The vertical singlet–triplet gap of H₂CNF, by partitioning

H₂CNF has a symmetric H₂C–N unit in the yz plane, with z pointing from C to N, and F turned about z by τ from the +y side. It has C–H = 1.10 Å, C–N = 1.27 Å, N–F = 1.39 Å, ∠HCN = 119°, ∠CNF = 109° and τ = 0°. Ĥ is the Coulomb Hamiltonian of 18 electrons (6 more are frozen) in 11 orbitals: 4a′² 5a′² 6a′² 7a′² 8a′² 1a″² 9a′² 10a′² 2a″² of Hartree–Fock (RHF) in cc-pVDZ, and the lowest 2 of the 5 virtual combinations closest to the STO-3G space. Its rounded integrals define a finite-basis problem, not the continuum one. Energies are in mEh, with totals counted from E(RHF) = −192.831 Eh. The Fock levels are 4a′ −1620 (82% on F), 5a′ −1212 (47% on N), 6a′ −857 (33% on C), 7a′ −720 (41% on F), 8a′ −706 (38% on F), 1a″ −684 (82% on F), 9a′ −597 (46% on F), 10a′ −491 (64% on N), 2a″ −459 (43% on N), 3a″ 220 (56% on C) and 11a′ 356 (50% on N). Percentages are uncertified weights of orbitals on sets of like atoms and, below, of vectors in excitations i → a of the RHF determinant (only the largest are listed). The active orbitals are then relaxed to minimize the mean energy of the two states below (CASSCF), and keep their names.

Bound G = E(triplet) − E(singlet) between the lowest states of each spin in these orbitals (labels in Cs), from growing sets of perturbatively selected configurations. Bounds are rounded outwards. Widths are taken from the printed bounds; other table entries, intermediate steps and diagnostics use unrounded values.

As an exception, the bounds on G come from the printed bounds on the two energies. The Ritz bound U is rounded up.

Each set starts from the heaviest configuration in its spin's lowest state, as found by an untimed diagonalization. The kept configurations give a Ritz bound U, with residual r. Replacing Ĥ's block among the others by anything smaller gives a lower bound, as a small Schur complement. Two choices are a flat floor q, and a scaled diagonal U + κ(D − U), with D each configuration's mean energy. The best q and κ are found from that whole block, and proved by Cholesky factorizations. For small r, the scaled bound is usually about U − e₂/κ, where e₂ = Σr²/(D − U) is the second-order correction.

The singlet (642 ¹A′ states) starts from RHF's occupations. Its largest second-order terms are 28.6 (2a″² → 3a″²), 4.44 (8a′² → 11a′²) and 3.96 (1a″ 2a″ → 3a″²). With a residual norm of 333.71 and q = 290, the flat bound is 147.30 − √(142.70² + 333.71²) ≈ −215.7.
kept | ms | U | ‖r‖ | q | flat bound | e₂ | κ | scaled bound | state that limits κ
1 | 63 | 4.7 | 334 | 290 | −215.7 | 86.8 | 0.45 | −142.4 | 19% 1a″ → 3a″
5 | 62 | −31.3 | 283 | 309 | −194.1 | 45.2 | 0.47 | −118.2 | 29% 9a′ → 11a′
17 | 60 | −50.3 | 234 | 371 | −159.7 | 28.1 | 0.51 | −104.0 | 31% 9a′ → 11a′
53 | 62 | −72.8 | 119 | 540 | −99.7 | 6.63 | 0.57 | −85.5 | 35% 9a′ 10a′ → 3a″²
131 | 77 | −78.5 | 56.3 | 564 | −84.6 | 1.28 | 0.59 | −81.0 | 35% 9a′ 10a′ → 3a″²
289 | 130 | −79.73 | 20.7 | 856 | −80.26 | 0.142 | 0.65 | −79.98 | 32% 7a′ 9a′ 10a′ → 3a″² 11a′
With 131 kept, the scaled bound is 1.1 under the uncertified −79.884, and the flat one 4.7. Plain U − e₂ is no bound: with 5 kept it gives −76.5, above that −79.884.

The triplet (741 ³A′ states) starts from 2a″ → 3a″. Its largest second-order terms are 12.5 (1a″ → 3a″), 10.4 (8a′ 1a″ → 3a″ 11a′) and 8.22 (1a″ 10a′ → 3a″ 11a′). With a residual norm of 331.98 and q = 292, the flat bound is 223.38 − √(68.62² + 331.98²) ≈ −115.7.
kept | ms | U | ‖r‖ | q | flat bound | e₂ | κ | scaled bound | state that limits κ
1 | 95 | 154.8 | 332 | 292 | −115.7 | 88.1 | 0.32 | −23.4 | 46% 10a′ → 11a′
5 | 120 | 139.6 | 286 | 293 | −124.9 | 49.3 | 0.34 | −6.6 | 42% 10a′ → 11a′
19 | 100 | 121.7 | 236 | 297 | −50.9 | 30.5 | 0.37 | 44.8 | 38% 10a′ → 11a′
60 | 130 | 105.5 | 163 | 305 | −20.9 | 14.1 | 0.42 | 69.9 | 39% 10a′ → 11a′
149 | 140 | 92.4 | 61.8 | 413 | 23.0 | 1.79 | 0.49 | 88.2 | 42% 9a′ → 11a′
335 | 280 | 90.534 | 8.20 | 760 | 90.417 | 0.0261 | 0.62 | 90.487 | 28% 7a′ 10a′ → 11a′²
With 149 kept, the scaled bound is 2.3 under the uncertified 90.505, and the flat one 68. Plain U − e₂ is no bound: with 19 kept it gives 91.2, above that 90.505. Ignoring the signs outside the kept 149, as Gershgorin's discs do, would cut κ from 0.49 to −1.00.

Factorizations show that no other symmetry of either spin in this space falls below its bound. Row by row, with the better lower bound, G lies in [−28.1, 297.2], [24.7, 257.8], [95.1, 225.7], [142.7, 191.0], [166.7, 173.4] and [170.217, 170.514]. The last is [4.6318, 4.6400] eV, with a width of 0.17% of the uncertified |G| = 170.4 mEh. In this space the singlet is lower, as row 2 is the first to show.

Varying N–F, with new orbitals and about 45% kept:
N–F | singlet | energy | triplet | energy | G
1.20 Å | ¹A′, 93% RHF's occupations | [−42.95, −42.83] | ³A′, 98% 2a″ → 3a″ | [118.756, 118.777] | [161.586, 161.727]
1.39 Å | ¹A′, 92% RHF's occupations | [−79.98, −79.73] | ³A′, 96% 2a″ → 3a″ | [90.487, 90.534] | [170.217, 170.514]
1.60 Å | ¹A′, 89% RHF's occupations | [−68.65, −68.34] | ³A′, 78% 10a′ → 11a′ | [95.84, 96.23] | [164.18, 164.88]
1.90 Å | ¹A′, 76% RHF's occupations | [−43.61, −43.39] | ³A′, 78% 10a′ → 11a′ | [26.98, 27.87] | [70.37, 71.48]
2.20 Å | ¹A′, 58% RHF's occupations | [−26.168, −26.107] | ³A′, 81% 10a′ → 11a′ | [0.08, 0.40] | [26.187, 26.568]

So G is higher at 1.39 Å than at any other value shown.